Enclosing the natural occupation numbers of ClO₂⁺

ClO₂⁺ lies in the yz plane, with z pointing from Cl along the bisector of its two equal bonds. It has Cl–O = 1.45 Å and ∠OClO = 121°. Ĥ is the Coulomb Hamiltonian of 16 electrons (16 more are frozen) in 11 orbitals: 3b₂² 6a₁² 7a₁² 4b₂² 2b₁² 5b₂² 8a₁² 1a₂² of Hartree–Fock (RHF) in cc-pVDZ, and the 3 virtual combinations closest to the STO-3G space. Its rounded integrals define a finite-basis problem, not the continuum one. Energies are in mEh, with totals counted from E(RHF) = −608.546 Eh. The Fock levels are 3b₂ −1778 (76% on O), 6a₁ −1333 (55% on O), 7a₁ −1083 (55% on O), 4b₂ −1070 (79% on O), 2b₁ −1056 (63% on Cl), 5b₂ −882 (100% on O), 8a₁ −865 (82% on O), 1a₂ −821 (100% on O), 3b₁ −341 (63% on O), 9a₁ −28 (56% on O) and 6b₂ 84 (55% on Cl). Percentages are uncertified weights of orbitals on sets of like atoms and, below, of vectors in excitations i → a of the RHF determinant (only the largest are listed).

ψ is the lowest of 2351 ¹A₁ states (in C₂v), and n₁ ≥ … ≥ n₁₁ are the eigenvalues of its spin-summed one-electron density matrix. Given sharp floors L under its energy and β under the next level, bound them from the energies E and occupations of trial states φ: the normalized Møller–Plesset wavefunctions through a given order. Bounds are rounded outwards. Widths are taken from the printed bounds; other table entries, intermediate steps and diagnostics use unrounded values.

As an exception, sums of occupations come from their rounded bounds. The margin (±) from Weyl's inequality is rounded up.

The second ¹A₁ level (47% 8a₁² → 3b₁²), rounded down, is β = 90. A verified Cholesky factorization of Ĥ − β plus a rank-one term proves that only ψ lies below it (this step needs the whole matrix, and is not timed below). A converged Temple bound gives L ≈ −183.3202. By Eckart, the angle between φ and ψ has sin²θ ≤ (E − L)/(β − L). Half of any orbital's occupation is a probability, sin²α, and no measurement separates two states by more than their angle, so α moves by at most θ. By min–max this holds for each n_k.

Order 2 lies 16.236 above L, so θ ≤ arcsin √(16.236/273.320) ≈ 0.2463. Its n₉ = 0.1444 has α = 0.2721, so ψ's lies between 2 sin²(0.2721 − θ) and 2 sin²(0.2721 + θ), in [0.001, 0.491]. Its n₈ = 1.8859 has α = 1.3297, so ψ's lies between 2 sin²(1.3297 − θ) and 2, in [1.561, 2]. Weyl's inequality with the trace distance gives only n₉ = 0.1444 ± 0.488, which does not even prove it positive. The last column divides by the uncertified true n₉ = 0.191.
φ | dimension | ms to find φ | E − L | θ ≤ | true θ (uncertified) | n₈ of φ | of ψ | n₉ of φ | of ψ | width/n₉
RHF | 1 | <0.1 | 183 | 0.960 | 0.41 | 2 | [0.658, 2] | 0 | [0, 1.342] | 7.0
order 1 | 94 | 8 | 38.9 | 0.387 | 0.20 | 1.9017 | [1.342, 2] | 0.1222 | [0, 0.707] | 3.7
order 2 | 1269 | 16 | 16.2 | 0.247 | 0.10 | 1.8859 | [1.561, 2] | 0.1444 | [0.001, 0.491] | 2.6
order 3 | 2351 | 24 | 11.8 | 0.210 | 0.072 | 1.8509 | [1.563, 1.992] | 0.1783 | [0.017, 0.482] | 2.4
order 4 | 2351 | 31 | 11.6 | 0.208 | 0.055 | 1.8532 | [1.569, 1.992] | 0.1769 | [0.017, 0.477] | 2.4
order 6 | 2351 | 45 | 13.3 | 0.223 | 0.051 | 1.8444 | [1.532, 1.993] | 0.1853 | [0.015, 0.514] | 2.6
order 8 | 2351 | 61 | 15.3 | 0.239 | 0.054 | 1.8421 | [1.499, 1.996] | 0.1874 | [0.010, 0.547] | 2.8

With order 4's θ ≤ 0.208:
occupation | φ's natural orbital | in φ | α | in ψ
n₁ | 84% 3b₂ | 1.9980 | 1.5388 | [1.887, 2]
n₂ | 88% 6a₁ | 1.9964 | 1.5285 | [1.877, 2]
n₃ | 76% 7a₁ | 1.9872 | 1.4906 | [1.838, 2]
n₄ | 53% 4b₂ | 1.9865 | 1.4886 | [1.836, 2]
n₅ | 100% 2b₁ | 1.9731 | 1.4546 | [1.797, 2]
n₆ | 84% 8a₁ | 1.9699 | 1.4478 | [1.788, 2]
n₇ | 57% 5b₂ | 1.9556 | 1.4212 | [1.755, 2]
n₈ | 100% 1a₂ | 1.8532 | 1.2964 | [1.569, 1.992]
n₉ | 100% 3b₁ | 0.1769 | 0.3020 | [0.017, 0.477]
n₁₀ | 100% 9a₁ | 0.0600 | 0.1741 | [0, 0.278]
n₁₁ | 100% 6b₂ | 0.0433 | 0.1477 | [0, 0.243]

The weak occupations, from n₉ on, add up to [0.01, 1.00], while 16 less the others gives [0.0, 1.7]. No occupation is proved to lie between 0.02 and 1.98, a common rule for choosing active orbitals, and 11 remain undecided. Lowering L by 0.1 would widen n₉ to [0.017, 0.478], by 1 to [0.014, 0.491] and by 10 to [0, 0.605].

Varying Cl–O, with new orbitals, order 4 gives:
Cl–O | E − L | β − L | θ ≤ | n₈ of φ | of ψ | n₉ of φ | of ψ
1.30 Å | 0.771 | 426 | 0.0426 | 1.9240 (1a₂) | [1.888, 1.954] | 0.0980 (3b₁) | [0.064, 0.138]
1.45 Å | 11.6 | 273 | 0.208 | 1.8532 (1a₂) | [1.569, 1.992] | 0.1769 (3b₁) | [0.017, 0.477]
1.70 Å | 91.5 | 117 | 1.09 | 1.6610 (1a₂) | [0.006, 2] | 0.3802 (3b₁) | [0, 1.998]
2.00 Å | – | – | no bound | – | – | – | –
2.30 Å | – | – | no bound | – | – | – | –